Building Bazley's bound for ¹A₁, ³B₂ and ¹B₂ in B₃¹³⁺ (isosceles triangle with apex angle 120°, R = 1 bohr)

Two electrons move in the continuum around fixed nuclei: B(1) and B(3) are each a distance R from B(2), at an angle of 120°, where R = 1. In atomic units Ĥ = h₁ + h₂ + 1/r₁₂, with h = −∇²/2 − 5/r_B(1) − 5/r_B(2) − 5/r_B(3). Energies omit the nuclear repulsion, 2·25/1 + 25/1.732 ≈ 64.434. The point group is C2v, with B(1) at (0, 0.87, −0.17), B(2) at (0, 0, 0.33) and B(3) at (0, −0.87, −0.17). In each of the sectors ¹A₁ (totally symmetric), ³B₂ (transforming like y) and ¹B₂, the levels are E₀ ≤ E₁ ≤ …, with each multiplet counted once. Which configurations carry the lower bound on E₀?

Bounds are rounded outwards (lower ones down, upper ones up). Gaps and percentages come from the printed numbers.

The states of h below −5.49 are counted by the eigenvalues above 1 of its Birman–Schwinger kernel. Expanding that in 1950 Sturmians, with a bound on the rest, shows that eigenvalue number 27 is at most 0.989, so there are only 26: 11×a₁ + 7×b₂ + 5×b₁ + 3×a₂. Gaussian orbitals |i⟩ approximate those, and 5×a₁ + 2×b₁ + 4×b₂ + a₂ more, marked °, allow for correlation. Bounds on their residuals prove h ≥ Σ eᵢ|i⟩⟨i| − 5.49(1 − P), where P projects on all 38. These are the main ones used below, with their radius about the centre of charge, their mean inverse distance from each kind of centre (which shows where they sit) and their e:

orbital | √⟨r²⟩ | ⟨1/r_B(1)⟩ | ⟨1/r_B(2)⟩ | e
1a₁ | 0.509 | 1.17 | 4.54 | −22.790
1b₂ | 0.908 | 2.77 | 1.05 | −20.533
2a₁ | 0.886 | 2.65 | 1.59 | −20.192
3a₁ | 0.759 | 1.17 | 1.54 | −12.390
2b₂ | 0.86 | 1.26 | 1.65 | −11.624
4a₁ | 1.1 | 0.95 | 1.65 | −10.374
5a₁ | 1.1 | 1.02 | 1.15 | −9.430
3b₂ | 1.2 | 1.16 | 0.98 | −9.365
4b₂ | 1.4 | 1.05 | 0.72 | −8.500
9a₁ | 1.8 | 0.67 | 0.87 | −6.016
9b₂° | 1.3 | 1.74 | 0.90 | −4.341
16a₁° | 1.3 | 1.46 | 2.92 | −1.935

Without repulsion a configuration has its bare energy, the sum of its e. A state with an electron outside P is only known to lie above −22.790 − 5.49 = −28.280, a ceiling on every bound from these orbitals. Bazley's projection restores part of the repulsion: by Cauchy–Schwarz, 1/r₁₂ is at least the operator that is (Q r₁₂ Q)⁻¹ on a set Q of configurations and 0 elsewhere, so that replacement lowers every level. A bound is set either by an eigenvalue of the matrix inside Q or by something left outside. Q starts from the lowest configuration. Each later step adds the lowest one outside if that holds the bound down, and otherwise the one that gains most at that step. The first few give a certificate: with their bare energies D on a diagonal and a rounded matrix M ≥ Q r₁₂ Q, completing squares in D + M⁻¹ − x leaves as many negative ones as there are eigenvalues below x. That is done with the exact M⁻¹ and shown rounded, without terms under 0.0005, and rounding M and x can leave it a little below the table's row for the same configurations. The conclusions use each table's last row, and not these short certificates.

¹A₁ has 16·17/2 (a₁⊗a₁) + 11·12/2 (b₂⊗b₂) + 7·8/2 (b₁⊗b₁) + 4·5/2 (a₂⊗a₂) = 240 configurations. From above, 256 correlated Gaussians give −43.2522, which leaves 2.3278 to recover from bare (1a₁)².

added to Q | its bare energy | bound set by | E₀ ≥ | recovered
(1a₁)² | −22.790 − 22.790 = −45.580 | Q's matrix | −43.726 | 79.6%
1a₁ 2a₁ | −22.790 − 20.192 = −42.982 | Q's matrix | −43.648 | 83.0%
1a₁ 4a₁ | −22.790 − 10.374 = −33.164 | Q's matrix | −43.611 | 84.6%
1a₁ 16a₁° | −22.790 − 1.935 = −24.725 | Q's matrix | −43.596 | 85.2%
1a₁ 9a₁ | −22.790 − 6.016 = −28.806 | Q's matrix | −43.579 | 86.0%
(2a₁)² | −20.192 − 20.192 = −40.384 | Q's matrix | −43.568 | 86.4%
(1b₂)² | −20.533 − 20.533 = −41.066 | Q's matrix | −43.551 | 87.2%
all 240 |  | Q's matrix | −43.430 | 92.4%

For the first three, with x = −43.615:

rows of M | rows of M⁻¹, to four decimals | diagonal of D + M⁻¹ − x
0.540  −0.229  −0.101 | 2.1295  0.5445  0.2499 | 0.1645
−0.229  0.925  −0.064 | 0.5445  1.2251  0.1334 | 1.8581
−0.101  −0.064  1.000 | 0.2499  0.1334  1.0338 | 11.4848

The quadratic form is about 11.485(v₃ + 0.022v₁ + 0.012v₂)² + 1.857(v₂ + 0.292v₁)² + 0.0011v₁². Outside Q nothing is below (1b₂)² at −41.066, so E₀ ≥ −43.615, against the table's −43.611.

³B₂ has 16·11 (a₁⊗b₂) + 7·4 (b₁⊗a₂) = 204 configurations. From above, 256 correlated Gaussians give −42.2761, which leaves 1.0469 to recover from bare 1a₁ 1b₂.

added to Q | its bare energy | bound set by | E₀ ≥ | recovered
1a₁ 1b₂ | −22.790 − 20.533 = −43.323 | Q's matrix | −42.414 | 86.8%
1b₂ 2a₁ | −20.533 − 20.192 = −40.725 | Q's matrix | −42.397 | 88.5%
2a₁ 2b₂ | −20.192 − 11.624 = −31.816 | Q's matrix | −42.384 | 89.7%
1a₁ 2b₂ | −22.790 − 11.624 = −34.414 | Q's matrix | −42.378 | 90.3%
1b₂ 3a₁ | −20.533 − 12.390 = −32.923 | Q's matrix | −42.374 | 90.6%
1a₁ 4b₂ | −22.790 − 8.500 = −31.290 | Q's matrix | −42.371 | 90.9%
1a₁ 9b₂° | −22.790 − 4.341 = −27.131 | Q's matrix | −42.367 | 91.3%
all 204 |  | Q's matrix | −42.344 | 93.5%

For the first three, with x = −42.386:

rows of M | rows of M⁻¹, to four decimals | diagonal of D + M⁻¹ − x
1.100  −0.209  −0.122 | 0.9471  0.1324  0.1161 | 0.0101
−0.209  1.631  −0.155 | 0.1324  0.6394  0.0983 | 2.3004
−0.122  −0.155  1.172 | 0.1161  0.0983  0.8783 | 11.4483

The quadratic form is about 11.448(v₃ + 0.010v₁ + 0.009v₂)² + 2.300(v₂ + 0.057v₁)² + 0.0014v₁². Outside Q nothing is below 1a₁ 2b₂ at −34.414, so E₀ ≥ −42.386, against the table's −42.384.

¹B₂ has 16·11 (a₁⊗b₂) + 7·4 (b₁⊗a₂) = 204 configurations. From above, 256 correlated Gaussians give −42.0757, which leaves 1.2473 to recover from bare 1a₁ 1b₂.

added to Q | its bare energy | bound set by | E₀ ≥ | recovered
1a₁ 1b₂ | −22.790 − 20.533 = −43.323 | Q's matrix | −42.270 | 84.4%
1b₂ 2a₁ | −20.533 − 20.192 = −40.725 | Q's matrix | −42.233 | 87.4%
1a₁ 2b₂ | −22.790 − 11.624 = −34.414 | Q's matrix | −42.209 | 89.3%
1a₁ 3b₂ | −22.790 − 9.365 = −32.155 | Q's matrix | −42.202 | 89.9%
1a₁ 4b₂ | −22.790 − 8.500 = −31.290 | Q's matrix | −42.198 | 90.2%
1a₁ 9b₂° | −22.790 − 4.341 = −27.131 | Q's matrix | −42.195 | 90.4%
1b₂ 5a₁ | −20.533 − 9.430 = −29.963 | Q's matrix | −42.192 | 90.7%
all 204 |  | Q's matrix | −42.157 | 93.5%

For the first three, with x = −42.21:

rows of M | rows of M⁻¹, to four decimals | diagonal of D + M⁻¹ − x
0.950  −0.196  −0.149 | 1.1660  0.4181  0.1726 | 0.0530
−0.196  0.514  0.079 | 0.4181  2.1249  −0.1295 | 3.6099
−0.149  0.079  0.815 | 0.1726  −0.1295  1.2711 | 9.0671

The quadratic form is about 9.067(v₃ + 0.019v₁ − 0.014v₂)² + 3.608(v₂ + 0.117v₁)² + 0.0007v₁². Outside Q nothing is below 1b₂ 3a₁ at −32.923, so E₀ ≥ −42.21, against the table's −42.209.

Taking out of the full Q every configuration with an orbital of one symmetry lowers the bounds by:

orbitals | ¹A₁ | ³B₂ | ¹B₂
a₁ | 2.150 (to bare (1a₁)²) | 0.979 (to bare 1a₁ 1b₂) | 1.166 (to bare 1a₁ 1b₂)
b₂ | 0.049 | 0.979 (to bare 1a₁ 1b₂) | 1.166 (to bare 1a₁ 1b₂)
b₁ | 0.017 | 0.001 | 0.004
a₂ | under 0.001 | 0.001 | 0.004

The full bounds took 19 s. In the vector that attains each (uncertified), the slack comes from the projected repulsion and from replacing h by e. Those two parts reach from the unrounded bound up to that vector's own true energy, and so need not add up to the gap to the Gaussians' upper bound. That gap is also given relative to the ionization energy (the ion's ground energy, from a separate trial function, less this level's upper bound: −22.756 + 43.252 = 20.496 for ¹A₁, −22.756 + 42.276 = 19.520 for ³B₂, −22.756 + 42.075 = 19.319 for ¹B₂).

sector | leading weights | true − projected repulsion | ⟨h₁ + h₂⟩ − bare | gap
¹A₁ | (1a₁)² 0.882, 1a₁ 2a₁ 0.110, (1b₂)² 0.0032 | 1.9468 − 1.8131 = 0.1337 | 0.0634 | 0.1778 (0.87%)
³B₂ | 1a₁ 1b₂ 0.995, 1b₂ 2a₁ 0.0038, 2a₁ 2b₂ 0.00015 | 0.9684 − 0.9638 = 0.0046 | 0.0643 | 0.0679 (0.35%)
¹B₂ | 1a₁ 1b₂ 0.982, 1b₂ 2a₁ 0.016, 1a₁ 2b₂ 0.00059 | 1.1297 − 1.1133 = 0.0164 | 0.0666 | 0.0813 (0.42%)